Certified correlations of a spin-½ Heisenberg strip with three sites, three pentagons and two hexagons per cell

Each cell n ∈ ℤ has spins aₙ, bₙ and cₙ of length ½ (ħ = 1), and

H = Σₙ [aₙ·bₙ + cₙ·aₙ₊₂ + aₙ·aₙ₊₁ + bₙ·cₙ + bₙ·cₙ₊₁].

Bound the mean of O = cₙ·aₙ₊₁, averaged over n, in every ground state, and then other correlations.

Bounds are rounded outwards (lower ones down, upper ones up). Widths come from the printed bounds.

The spectrum of O runs from −0.75 to 0.25. A matrix-product state of bond dimension χ = 48 has energy at most U = −1.5031 per cell. A ground state of H is a trial state for H + tΣₙO, so if that operator's energy is at least L(t), then t⟨O⟩ ≥ L(t) − U.

For t = 2, that operator is the sum of the translates of

K = a₂·b₂ + c₁·a₃ + a₂·a₃ + 0.25 b₁·c₁ + 0.75 b₂·c₂ + b₁·c₂ + 1.5 c₁·a₂ + 0.5 c₂·a₃.

The sectors of K begin at −2.397 for total spin 0, −2.206 for 1, −0.718 for 2 and 1.75 for 3. So ⟨O⟩ ≥ (−2.397 + 1.5031)/2 ≥ −0.447.

Averaged over translations, any state's density matrix on the consecutive sites a₁, b₁, c₁, a₂, b₂, c₂, a₃, b₃, c₃, a₄, b₄ (written a₁…b₄) has equal marginals on its first and last eight spins. Minimizing the energy over all such matrices, at round values of t picked with hindsight from the optimization below, gives:

t | L(t) | ⟨O⟩
−5 | −2.504 | ≤ 0.201
−2 | −1.861 | ≤ 0.179
−1 | −1.690 | ≤ 0.187
0.5 | −1.579 | ≥ −0.152
1 | −1.644 | ≥ −0.141
2 | −2.042 | ≥ −0.270

With t optimized for each side, and shown rounded, the interval closes as follows. Each row rests on separate certificates, which are not printed. At infinite t, H drops out, which leaves a bound on O alone, such as an end of its spectrum. Any |t| of 100 or more is also shown as infinite. Widths are fractions of the operator's spectral range.

best cluster tried of each length, by L(0) | L(0) | best t (lower, upper) | ⟨O⟩ | width | time
b₁…a₃ | −2.25001 | 2.64, −∞ | −0.388 to 0.25 | 64% | 0.09 s
c₁…c₃ | −1.782 | 1.17, −4.425 | −0.313 to 0.231 | 54% | 0.1 s
c₁…a₄ | −1.706 | 1.437, −3.3 | −0.261 to 0.210 | 47% | 0.1 s
b₁…a₄ | −1.641 | 1.04, −2.37 | −0.196 to 0.190 | 39% | 0.3 s
b₁…b₄ | −1.606 | 0.90, −1.94 | −0.169 to 0.183 | 35% | 0.7 s
a₁…b₄ | −1.580 | 0.759, −1.66 | −0.129 to 0.178 | 31% | 3 s

Without any U, a₁…b₄ allows −0.75 to 0.25; with U = −0.87499 (χ = 1), −0.577 to 0.25; with U = −1.149 (χ = 2), −0.439 to 0.25; with U = −1.344 (χ = 4), −0.295 to 0.232; with U = −1.463 (χ = 8), −0.178 to 0.198.

The same method bounds other means. The last two columns, from the density matrix that gives L(0) and from the trial state, are uncertified.

operator | spectral range | proved on a₁…b₄ | width | at L(0) | trial state
aₙ·bₙ | 1 | −0.540 to −0.046 | 49% | −0.301 | −0.305
cₙ·aₙ₊₂ | 1 | −0.532 to −0.046 | 49% | −0.302 | −0.305
aₙ·aₙ₊₁ | 1 | −0.488 to 0.012 | 50% | −0.289 | −0.226
bₙ·cₙ | 1 | −0.556 to 0.101 | 66% | −0.186 | −0.301
bₙ·cₙ₊₁ | 1 | −0.710 to −0.087 | 62% | −0.502 | −0.367
cₙ·aₙ₊₁ | 1 | −0.129 to 0.178 | 31% | 0.050 | 0.018
aₙ·cₙ | 1 | −0.221 to 0.210 | 43% | −0.024 | 0.052
cₙ·bₙ₊₁ | 1 | −0.341 to 0.114 | 46% | −0.100 | −0.070
bₙ·bₙ₊₁ | 1 | −0.142 to 0.217 | 36% | 0.070 | 0.084

The signs of ⟨aₙ·aₙ₊₁⟩, ⟨bₙ·cₙ⟩, ⟨cₙ·aₙ₊₁⟩, ⟨aₙ·cₙ⟩, ⟨cₙ·bₙ₊₁⟩ and ⟨bₙ·bₙ₊₁⟩ stay open.